Two electrons in a box, in one dimension

Two electrons (ħ = m = 1) move in the continuum between hard walls at x = ±4. They have the softened Coulomb repulsion w(r) = 2/√(r² + 0.0625). E is the lowest singlet, and E′ the lowest triplet.

Bounds, including those on w, one-electron levels and Onsager's cost, are rounded outwards (lower ones down, upper ones up). Gaps come from the printed numbers.

The lowest one-electron levels are:
orbital | free wavenumber | energy | certified at least
1 | (1/8)π | 0.077 | 0.077
2 | (1/4)π | 0.308 | 0.308
3 | (3/8)π | 0.694 | 0.693
4 | (1/2)π | 1.234 | 1.233
5 | (5/8)π | 1.928 | 1.927
Dropping w gives E ≥ 2 × 0.077 = 0.154, and w ≥ w(8) ≥ 0.249 raises that to 0.403.

Onsager: w is positive definite, so the two electrons with countercharges 0.3 and 0.3 at −2 and 2 have energy ≥ 0, self-terms included. In place of their repulsion, v gains 0.3w(|x + 2|) + 0.3w(|x − 2|), at a cost of ½(2 + 0.3² + 0.3²)w(0) + 0.09w(4) ≤ 8.765. The new levels give E ≥ 2 × 0.940 − 8.765 = −6.885, worse than dropping w.

A preliminary trial state gives E ≤ 1.04. Bazley's inequality w ≥ P[P(w + c)⁻¹P]⁻¹P − c holds for any projection P and shift c > 0. If P keeps the orbital products with energy under the cutoff 1.04 + c, all others stay at or above 1.04, and a finite matrix gives the bound. For the orbitals (1,1) alone, ⟨w⟩ ≈ 2.186 would become 1/0.4764 − 0.7 ≈ 1.399 at c = 0.7. The cutoff 1.74 keeps eight singlets and gives 1.036. The best trial state's main configurations in the first eight orbitals have these uncertified weights.
orbitals | energy | in that matrix's lowest state | in the best trial state
(1,1) | 2 × 0.077 = 0.154 | 0.4030 | 0.4017
(2,2) | 2 × 0.308 = 0.616 | 0.3917 | 0.3928
(1,3) | 0.077 + 0.693 = 0.770 | 0.2018 | 0.2017
(2,4) | 0.308 + 1.233 = 1.541 | 0.0019 | 0.0019
(3,3) | 2 × 0.693 = 1.386 | 0.0016 | 0.0016
(1,5) | 0.077 + 1.927 = 2.004 | left out | 0.0003
all others | – | under 0.0005 | under 0.0005

Rayleigh–Ritz gives upper bounds, and gaps are relative to w's effect, 0.883.
c | cutoff | states | lower | upper | gap | time
0.7 | 1.74 | 8 | 1.03689 | 1.03775 | 0.097% | 20 ms
3 | 4.04 | 20 | 1.037064 | 1.037155 | 0.010% | 20 ms
10 | 11.04 | 53 | 1.037101 | 1.037125 | 0.0027% | 30 ms
30 | 31.04 | 155 | 1.0371096 | 1.0371124 | 0.00032% | 40 ms
At the fixed cutoff 11.04, c = 0.5 gives 1.037048, c = 5 gives 1.037088, c = 10 gives 1.037101 and c = 11 gives only the omitted states' 11.04 − 11 = 0.04. Altogether 1.0371096 ≤ E ≤ 1.0371124.

The same method encloses the other state.
state | bound without w | main orbitals and weight | lower | upper | minus E
lowest triplet | 0.385 | (1,2), 86% | 1.0390245 | 1.0390275 | [0.0019121, 0.0019179]

Other repulsions give:
w | E | E′ − E
0.2/√(r² + 0.0625) | [0.33903, 0.33906] | [0.12396, 0.12400]
0.5/√(r² + 0.0625) | [0.52221, 0.52224] | [0.04998, 0.05002]
1/√(r² + 0.0625) | [0.72567, 0.72569] | [0.01401, 0.01404]
3/√(r² + 0.0625) | [1.30946, 1.30947] | [0.00036, 0.00038]